Three-index conditions on a few orbitals: triazene (H₂NNNH), (8e, 7o)

The model geometry is planar Cs, with these bond lengths in Å: N1–N2 1.32; N2–N3 1.24; N1–H1 1.02; N1–H2 1.01; N3–H3 1.04. Angles: N3–N2–N1 120°, H1–N1–N2 122°, H2–N1–N2 117°, H3–N3–N2 112°. Dihedrals: N3–N2–N1–H1 0°, H3–N3–N2–N1 0°. H is the Coulomb Hamiltonian of 8 electrons in the 7 natural orbitals of a ¹A′ CASSCF/def2-SVP solution, with 8 inner orbitals (8 a′) kept full. This finite model is defined by its integrals in double precision, and its lower bounds say nothing about the continuum.

Orbitals (Cs labels; main atomic weights):
1 (a″): π(N1–N2); N1 2p 84%, N2 2p 15%
2 (a′): σ(N1–H1, N1–H2); N1 2s 32%, N1 2p 29%, H2 1s 21%
3 (a′): σ(N1–H1, N1–H2); N1 2p 60%, H1 1s 22%
4 (a″): π(N2–N3); N3 2p 58%, N2 2p 35%
5 (a″): π*(N–N); N2 2p 49%, N3 2p 41%
6 (a′): σ*(N1–H1, N1–H2); H1 1s 42%, N1 2s 20%, N1 2p 16%
7 (a′): σ*(N1–H2); H2 1s 43%, N1 2p 32%

The determinant Φ with occupations |2222000⟩ lies at −164.8747 hartree. E is H's lowest singlet eigenvalue, in millihartree (mEh) from there, and −E will be called the correlation energy. On which orbitals must T1 and T2′ be imposed to mend the DQG lower bound?

Energy bounds are rounded outwards (lower ones down, upper ones up). The gaps and percentages that follow come from the printed numbers.

⟨H⟩ is linear in the one- and two-electron density matrices (the moments), so its minimum under conditions that every state obeys is a lower bound, here certified in interval arithmetic. The minimizing moments are called the optimum. With annihilators a, occupations n = a†a and their total N, ⟨B†B⟩ ≥ 0 for any linear combination B of monomials aa (D), a†a† (Q) or a†a (G). For aaa (T1) or a†aa (T2), the three-electron terms cancel in ⟨B†B + BB†⟩ ≥ 0. T2′ is ⟨B†B + CC†⟩ ≥ 0, where C is of type a†aa and B adds single annihilators to it. The moments are spin-invariant, and obey the sum rules ⟨X(N − 8)⟩ = ⟨XS_z⟩ = 0 for X = 1 or a†a.

Full CI (254 ¹A′ functions) gives a state Ψ with the leading weights |2222000⟩ 0.935, |2220200⟩ 0.043, |2112011⟩ 0.0051, |2202002⟩ 0.0034, |2022020⟩ 0.0027, |2202020⟩ 0.0018 and occupations 1.994, 1.983, 1.980, 1.911, 0.094, 0.019, 0.018. Ψ proves E ≤ −83.2321 and is numerically exact, so a lower bound's gap to that is its own slack. DQG gives E ≥ −86.88 in 0.2 s, a gap of 3.6479 mEh, or 4.4% of the correlation energy.

Restricted to k orbitals, T1 and T2′ are matrices with one row for each operator, or k(2k² − k + 1) spin-adapted rows. The DQG optimum, with (uncertified) occupations 1.991, 1.982, 1.979, 1.909, 0.098, 0.020, 0.021, violates them by over 10⁻⁵ on 6 of the 21 pairs, 32 of the 35 triples and 35 of the 35 quadruples of orbitals. An eigenvalue is the least value of a condition's mean square over B with coefficients of norm 1. Each line below adds the conditions on one of the most violated sets to DQG, or on all sets of a size at once, as separate matrices.
orbitals | rows | lowest eigenvalue | E ≥ | DQG gap closed
{1,7} | 14 | −0.0016 | −86.85 | 0.8%
{4,6} | 14 | −0.0015 | −86.87 | 0.3%
{1,4,6} | 48 | −0.0024 | −86.82 | 1.6%
{1,4,5} | 48 | −0.0021 | −86.46 | 12%
{1,6,7} | 48 | −0.0019 | −86.82 | 1.6%
{2,3,6,7} | 116 | −0.0037 | −85.98 | 25%
{1,4,5,6} | 116 | −0.0027 | −86.38 | 14%
{1,4,6,7} | 116 | −0.0026 | −86.73 | 4.1%
{1,2,4,6} | 116 | −0.0026 | −86.80 | 2.2%
all pairs | 294 | – | −86.83 | 1.4%
all triples | 1680 | – | −86.15 | 20%
all quadruples | 4060 | – | −85.222 | 45%

Now grow the best of those quadruples, 2, 3 [σ(N1–H1, N1–H2)], 6 [σ*(N1–H1, N1–H2)] and 7 [σ*(N1–H2)], by adding each time the orbital that exposes the lowest eigenvalue. The DQG optimum violates T1 on the set. Take B₁ = a₇↑a₃↓a₃↑ and B₂ = a₆↓a₃↑a₂↑ (braces are anticommutators).
rounded mean of | Ψ | DQG
{B₁†, B₁} = n₃↑n₃↓n₇↑ + (1−n₃↑)(1−n₃↓)(1−n₇↑) = 1 − n₃↑ − n₃↓ − n₇↑ + n₃↑n₃↓ + n₃↑n₇↑ + n₃↓n₇↑ | 0.0030 | 0.0022
{B₂†, B₂} = n₂↑n₃↑n₆↓ + (1−n₂↑)(1−n₃↑)(1−n₆↓) | 0.0017 | 0.0005
{B₁†, B₂} = −[n₃↑ + (1−n₃↑)]a†₃↓a†₇↑a₆↓a₂↑ = −a†₃↓a†₇↑a₆↓a₂↑ | 0.0013 | 0.0019
In the last column the cross term's size exceeds the Cauchy–Schwarz limit √(0.0022×0.0005) = 0.0010. For B = B₁ − B₂, ⟨B†B + BB†⟩ = 0.0022 + 0.0005 − 2×0.0019 = −0.0011, against 0.0021 in Ψ.
The DQG optimum violates T2′ on the set. Take B₁ = a†₂↓a₆↑a₃↑, B₂ = a†₃↓a₆↑a₃↑ and B₃ = a†₂↓a₇↑a₃↑.
rounded mean of | Ψ | DQG
{B₁†, B₁} = (1−n₂↓)n₃↑n₆↑ + n₂↓(1−n₃↑)(1−n₆↑) = n₂↓ − n₂↓n₃↑ − n₂↓n₆↑ + n₃↑n₆↑ | 0.0075 | 0.0084
{B₂†, B₂} = n₃↑(1−n₃↓)n₆↑ + (1−n₃↑)n₃↓(1−n₆↑) | 0.0052 | 0.0034
{B₃†, B₃} = (1−n₂↓)n₃↑n₇↑ + n₂↓(1−n₃↑)(1−n₇↑) | 0.0030 | 0.0012
{B₁†, B₂} = −[n₃↑n₆↑ − (1−n₃↑)(1−n₆↑)]a†₃↓a₂↓ = (1 − n₃↑ − n₆↑)a†₃↓a₂↓ | 0.0013 | 0.0014
{B₁†, B₃} = [(1−n₂↓)n₃↑ − n₂↓(1−n₃↑)]a†₆↑a₇↑ = −(n₂↓ − n₃↑)a†₆↑a₇↑ | 0.0025 | 0.0032
{B₂†, B₃} = −[n₃↑ + (1−n₃↑)]a†₂↓a†₆↑a₇↑a₃↓ = −a†₂↓a†₆↑a₇↑a₃↓ | −0.0024 | −0.0021
For B = B₁ − B₂ − 2B₃, the last column gives ⟨B†B + BB†⟩ = 0.0084 + 0.0034 + 4×0.0012 − 2×0.0014 − 4×0.0032 − 4×0.0021 = −0.0074, against 0.0025 in Ψ. With 116 rows on {2,3,6,7} (0.3 s), E ≥ −85.98: 25% of the DQG gap is closed.

Adding orbital 1, 4 or 5 would expose an eigenvalue of −0.0020, −0.0022 or −0.0016, so 4 [π(N2–N3)] is next. The previous optimum violates T1 on the enlarged set. Take B₁ = a₆↑a₄↑a₃↑, B₂ = a₆↑a₄↑a₂↑ and B₃ = a₇↑a₄↑a₃↑.
rounded mean of | Ψ | optimum
{B₁†, B₁} = n₃↑n₄↑n₆↑ + (1−n₃↑)(1−n₄↑)(1−n₆↑) = 1 − n₃↑ − n₄↑ − n₆↑ + n₃↑n₄↑ + n₃↑n₆↑ + n₄↑n₆↑ | 0.00620 | 0.00509
{B₂†, B₂} = n₂↑n₄↑n₆↑ + (1−n₂↑)(1−n₄↑)(1−n₆↑) | 0.00333 | 0.00361
{B₃†, B₃} = n₃↑n₄↑n₇↑ + (1−n₃↑)(1−n₄↑)(1−n₇↑) | 0.00212 | 0.00150
{B₁†, B₂} = [n₄↑n₆↑ − (1−n₄↑)(1−n₆↑)]a†₃↑a₂↑ = −(1 − n₄↑ − n₆↑)a†₃↑a₂↑ | −0.00233 | −0.00263
{B₁†, B₃} = [n₃↑n₄↑ − (1−n₃↑)(1−n₄↑)]a†₆↑a₇↑ = −(1 − n₃↑ − n₄↑)a†₆↑a₇↑ | 0.00179 | 0.00239
{B₂†, B₃} = [n₄↑ + (1−n₄↑)]a†₂↑a†₆↑a₇↑a₃↑ = a†₂↑a†₆↑a₇↑a₃↑ | 0.00105 | 0.00092
For B = B₁ + B₂ − B₃, the last column gives ⟨B†B + BB†⟩ = 0.00509 + 0.00361 + 0.00150 − 2×0.00263 − 2×0.00239 − 2×0.00092 = −0.00168, against 0.00131 in Ψ.
The previous optimum violates T2′ on the enlarged set. Take B₁ = n₄↑a₆↑, B₂ = n₄↓a₆↑ and B₃ = a†₄↓a₆↓a₄↑.
rounded mean of | Ψ | optimum
{B₁†, B₁} = n₄↑n₆↑ + n₄↑(1−n₆↑) = n₄↑ | 0.9556 | 0.9547
{B₂†, B₂} = n₄↓n₆↑ + n₄↓(1−n₆↑) | 0.9556 | 0.9547
{B₃†, B₃} = n₄↑(1−n₄↓)n₆↓ + (1−n₄↑)n₄↓(1−n₆↓) | 0.0004 | −0.0003
{B₁†, B₂} = n₄↑n₄↓n₆↑ + n₄↑n₄↓(1−n₆↑) = n₄↑n₄↓ | 0.9551 | 0.9541
{B₁†, B₃} = −a†₄↓a₆↓a₄↑a†₄↑a†₆↑a₄↑ = a†₄↓a†₆↑a₆↓a₄↑ | 0.0001 | 0.0009
{B₂†, B₃} = −a†₄↓a†₆↑a₄↓a†₄↓a₆↓a₄↑ = −a†₄↓a†₆↑a₆↓a₄↑ | −0.0001 | −0.0009
The last column's −0.0003 for B₃ is already impossible, and the cross terms make it worse. For B = B₁ − B₂ − 2B₃, ⟨B†B + BB†⟩ = 0.9547 + 0.9547 − 4×0.0003 − 2×0.9541 − 4×0.0009 − 4×0.0009 = −0.0072, against 0.0018 in Ψ. With 230 rows on {2,3,4,6,7} (0.4 s), E ≥ −85.91: 27% of the DQG gap is closed.

Adding orbital 1 or 5 would expose an eigenvalue of −0.0021 or −0.0017, so 1 [π(N1–N2)] is next. The previous optimum violates T1 on the enlarged set. Take B₁ = a₇↑a₂↑a₁↓, B₂ = a₆↑a₂↑a₁↓ and B₃ = a₇↑a₃↑a₁↓.
rounded mean of | Ψ | optimum
{B₁†, B₁} = n₁↓n₂↑n₇↑ + (1−n₁↓)(1−n₂↑)(1−n₇↑) = 1 − n₁↓ − n₂↑ − n₇↑ + n₁↓n₂↑ + n₁↓n₇↑ + n₂↑n₇↑ | 0.00684 | 0.00690
{B₂†, B₂} = n₁↓n₂↑n₆↑ + (1−n₁↓)(1−n₂↑)(1−n₆↑) | 0.00335 | 0.00319
{B₃†, B₃} = n₁↓n₃↑n₇↑ + (1−n₁↓)(1−n₃↑)(1−n₇↑) | 0.00202 | 0.00160
{B₁†, B₂} = [n₁↓n₂↑ − (1−n₁↓)(1−n₂↑)]a†₇↑a₆↑ = −(1 − n₁↓ − n₂↑)a†₇↑a₆↑ | −0.00175 | −0.00199
{B₁†, B₃} = [n₁↓n₇↑ − (1−n₁↓)(1−n₇↑)]a†₂↑a₃↑ = −(1 − n₁↓ − n₇↑)a†₂↑a₃↑ | 0.00237 | 0.00270
{B₂†, B₃} = [n₁↓ + (1−n₁↓)]a†₂↑a†₆↑a₇↑a₃↑ = a†₂↑a†₆↑a₇↑a₃↑ | 0.00105 | 0.00093
For B = B₁ + B₂ − 2B₃, the last column gives ⟨B†B + BB†⟩ = 0.00690 + 0.00319 + 4×0.00160 − 2×0.00199 − 4×0.00270 − 4×0.00093 = −0.00201, against 0.00109 in Ψ.
The previous optimum violates T2′ on the enlarged set. Take B₁ = a†₇↓a₇↑a₂↑, B₂ = a†₆↓a₆↑a₂↑ and B₃ = a†₁↓a₂↑a₁↑.
rounded mean of | Ψ | optimum
{B₁†, B₁} = n₂↑n₇↑(1−n₇↓) + (1−n₂↑)(1−n₇↑)n₇↓ = n₇↓ + n₂↑n₇↑ − n₂↑n₇↓ − n₇↑n₇↓ | 0.0046 | 0.0048
{B₂†, B₂} = n₂↑n₆↑(1−n₆↓) + (1−n₂↑)(1−n₆↑)n₆↓ | 0.0018 | 0.0020
{B₃†, B₃} = n₁↑(1−n₁↓)n₂↑ + (1−n₁↑)n₁↓(1−n₂↑) | 0.0008 | 0.0000
{B₁†, B₂} = [n₂↑ + (1−n₂↑)]a†₆↓a†₇↑a₇↓a₆↑ = a†₆↓a†₇↑a₇↓a₆↑ | −0.0023 | −0.0025
{B₁†, B₃} = −[n₂↑ + (1−n₂↑)]a†₁↓a†₇↑a₇↓a₁↑ = −a†₁↓a†₇↑a₇↓a₁↑ | −0.0002 | −0.0007
{B₂†, B₃} = −[n₂↑ + (1−n₂↑)]a†₁↓a†₆↑a₆↓a₁↑ = −a†₁↓a†₆↑a₆↓a₁↑ | −0.0002 | −0.0007
For B = B₁ + B₂ + 2B₃, the last column gives ⟨B†B + BB†⟩ = 0.0048 + 0.0020 + 4×0.0000 − 2×0.0025 − 4×0.0007 − 4×0.0007 = −0.0038, against 0.0034 in Ψ. With 402 rows on {1,2,3,4,6,7} (0.9 s), E ≥ −85.35: 42% of the DQG gap is closed.

Orbital 5 [π*(N–N)] comes last. With 644 rows on {1,2,3,4,5,6,7} (2.3 s), E ≥ −83.3124: 98% of the DQG gap is closed, and 0.0803 mEh (0.096% of the correlation energy) is left.

Leaving one orbital out loses part of the full gain, from DQG to T1 and T2′ on all orbitals:
orbital | occupation in Ψ | E ≥ | share of the full gain lost
1 [π(N1–N2)] | 1.994 | −85.220 | 53%
2 [σ(N1–H1, N1–H2)] | 1.983 | −85.42 | 59%
3 [σ(N1–H1, N1–H2)] | 1.980 | −85.27 | 55%
4 [π(N2–N3)] | 1.911 | −84.940 | 46%
5 [π*(N–N)] | 0.094 | −85.35 | 57%
6 [σ*(N1–H1, N1–H2)] | 0.019 | −85.53 | 62%
7 [σ*(N1–H2)] | 0.018 | −85.28 | 55%